Ground state of a quantum graph with one independent loop and nine Dirichlet ends

The wires are AB, AD, BC, BE, CD, CF, FG, FH, GI, HJ, IK, KL, LM, AO, DO, GO, HO, IO, JO, JO, KO, LO of length 1. On each, the Hamiltonian is −d²/dx². At an end marked O, ψ = 0. At the vertices A to M, ψ is continuous and its outgoing slopes add up to zero. Bound the lowest level λ₁.

Bounds are rounded outwards (lower ones down, upper ones up), and the tabulated energies are rounded up. Gaps come from the printed bounds.

The total length is 22, and cutting BE or LM would isolate a part from O, so rearrangement onto an interval with one free end gives λ₁ ≥ π²/1936 ≥ 0.00509.

The torsion function w solves −w″ = 1. Its vertex values, named after the vertices, obey Σ(own − neighbour's)/ℓ = Σℓ/2, summed over a vertex's wires, of lengths ℓ:

6A − 2B − 2D = 3
−2A + 6B − 2C − 2E = 3
−2B + 6C − 2D − 2F = 3
−2A − 2C + 6D = 3
−2B + 2E = 1
−2C + 6F − 2G − 2H = 3
−2F + 6G − 2I = 3
−2F + 6H − 2J = 3
−2G + 6I − 2K = 3
−2H + 6J = 3
−2I + 6K − 2L = 3
−2K + 6L − 2M = 3
−2L + 2M = 1

So (A, B, C, D, E, F, G, H, I, J, K, L, M) = (2024, 3088, 2764, 1943, 3435, 2220, 1502, 1353, 1245, 798, 1192, 1290, 1637)/694.

wire | ℓ | w, with x from the first end | maximum | ∫w | ∫w²
AB | 1 | 1012/347 + 1411x/694 − x²/2 | 4.450 at B | 3.766 | 14.38
AD | 1 | 1012/347 + 133x/347 − x²/2 | 2.990 at x = 133/347 | 2.941 | 8.65
BC | 1 | 1544/347 + 23x/694 − x²/2 | 4.450 at x = 23/694 | 4.299 | 18.51
BE | 1 | 1544/347 + x − x²/2 | 4.950 at E | 4.783 | 22.90
CD | 1 | 1382/347 − 237x/347 − x²/2 | 3.983 at C | 3.475 | 12.19
CF | 1 | 1382/347 − 197x/694 − x²/2 | 3.983 at C | 3.674 | 13.55
FG | 1 | 1110/347 − 371x/694 − x²/2 | 3.199 at F | 2.765 | 7.74
FH | 1 | 1110/347 − 260x/347 − x²/2 | 3.199 at F | 2.658 | 7.19
GI | 1 | 751/347 + 45x/347 − x²/2 | 2.173 at x = 45/347 | 2.062 | 4.27
HJ | 1 | 1353/694 − 104x/347 − x²/2 | 1.950 at H | 1.633 | 2.72
IK | 1 | 1245/694 + 147x/347 − x²/2 | 1.884 at x = 147/347 | 1.839 | 3.38
KL | 1 | 596/347 + 445x/694 − x²/2 | 1.923 at x = 445/694 | 1.872 | 3.51
LM | 1 | 645/347 + x − x²/2 | 2.359 at M | 2.192 | 4.83
AO | 1 | 1012/347 − 1677x/694 − x²/2 | 2.916 at A | 1.542 | 3.09
DO | 1 | 1943/694 − 798x/347 − x²/2 | 2.800 at D | 1.483 | 2.85
GO | 1 | 751/347 − 1155x/694 − x²/2 | 2.164 at G | 1.165 | 1.75
HO | 1 | 1353/694 − 503x/347 − x²/2 | 1.950 at H | 1.058 | 1.44
IO | 1 | 1245/694 − 449x/347 − x²/2 | 1.794 at I | 0.980 | 1.23
JO | 1 | 399/347 − 451x/694 − x²/2 | 1.150 at J | 0.658 | 0.54
JO | 1 | 399/347 − 451x/694 − x²/2 | 1.150 at J | 0.658 | 0.54
KO | 1 | 596/347 − 845x/694 − x²/2 | 1.718 at K | 0.942 | 1.13
LO | 1 | 645/347 − 943x/694 − x²/2 | 1.859 at L | 1.013 | 1.31

For a positive function, the least value of −w″/w is a lower bound (Barta), so λ₁ ≥ 1/max w ≥ 0.2020. As a trial state, w gives λ₁ ≤ ∫w/∫w² ≈ 47.46/137.7, at most 0.3447.

Grounding one more vertex (ψ = 0 there) gives a lowest level of at most λ₂. The new torsion function peaks at 2.785 for A, 2.329 for B, 2.307 for C, 3.358 for D, 2.816 for E, 15/4 for F, 114/25 for G, 4.597 for H, 135/28 for I, 4.867 for J, 201/41 for K, 4.930 for L and 4.940 for M. With C grounded it has A = 18/13, B = 22/13, D = 25/26, E = 57/26, F = 434/305, G = 453/305, H = 783/610, I = 187/122, J = 283/305, K = 492/305, L = 551/305, M = 1407/610 and peaks at M, so Barta gives λ₂ ≥ 0.433.

With more digits, the energy of w is 47.459/137.72 ≈ 0.3446, and its variance is 22/137.72 − 0.3446² ≈ 0.0410. Temple's bound is 0.3446 − 0.0410/(0.433 − 0.3446), which leaves nothing. Each further step solves −v″ = w and replaces w by v. The table gives its energy and variance, and Temple's bound both with λ₂ ≥ 0.433 and with λ₂ ≥ 0.619, which an exact count of levels proves.

step | upper | variance | lower, with 0.433 | with 0.619 | smaller gap/upper | time so far
1 | 0.3447 | 0.0410 | no bound | 0.1952 | 43% | <1 ms
2 | 0.30717 | 0.003382 | 0.2802 | 0.2963 | 3.5% | 4 ms
3 | 0.2998 | 0.00071 | 0.2944 | 0.2975 | 0.77% | 7 ms
4 | 0.29815 | 0.000157 | 0.29698 | 0.29766 | 0.16% | 10 ms

With the bound on λ₂ at 2.08 times the last energy, this converges slowly. On a wire of length ℓ, a solution of energy k² is fixed by its end values, which allows an exact count. The number of levels below k² is Σ⌊kℓ/π⌋ plus the number of negative Gaussian pivots of the vertex matrix with diagonal Σ cot kℓ and off-diagonals −1/sin kℓ.

Here every kℓ is below π, so only the pivots count.

k | pivots, A to M | count
0.5455 | 4.94, 4.19, 4.06, 2.78, 0.313, 1.82, 2.90, 1.47, 2.41, 1.10, 1.58, 2.59, 0.215 | 0
0.5456 | 4.94, 4.19, 4.06, 2.78, 0.312, 1.82, 2.90, 1.46, 2.39, 1.04, 1.36, 2.22, −0.028 | 1

The count alone gives 0.29757 ≤ λ₁ ≤ 0.29768. The iteration's best lower bound is sharper, so in all 0.29766 ≤ λ₁ ≤ 0.29768.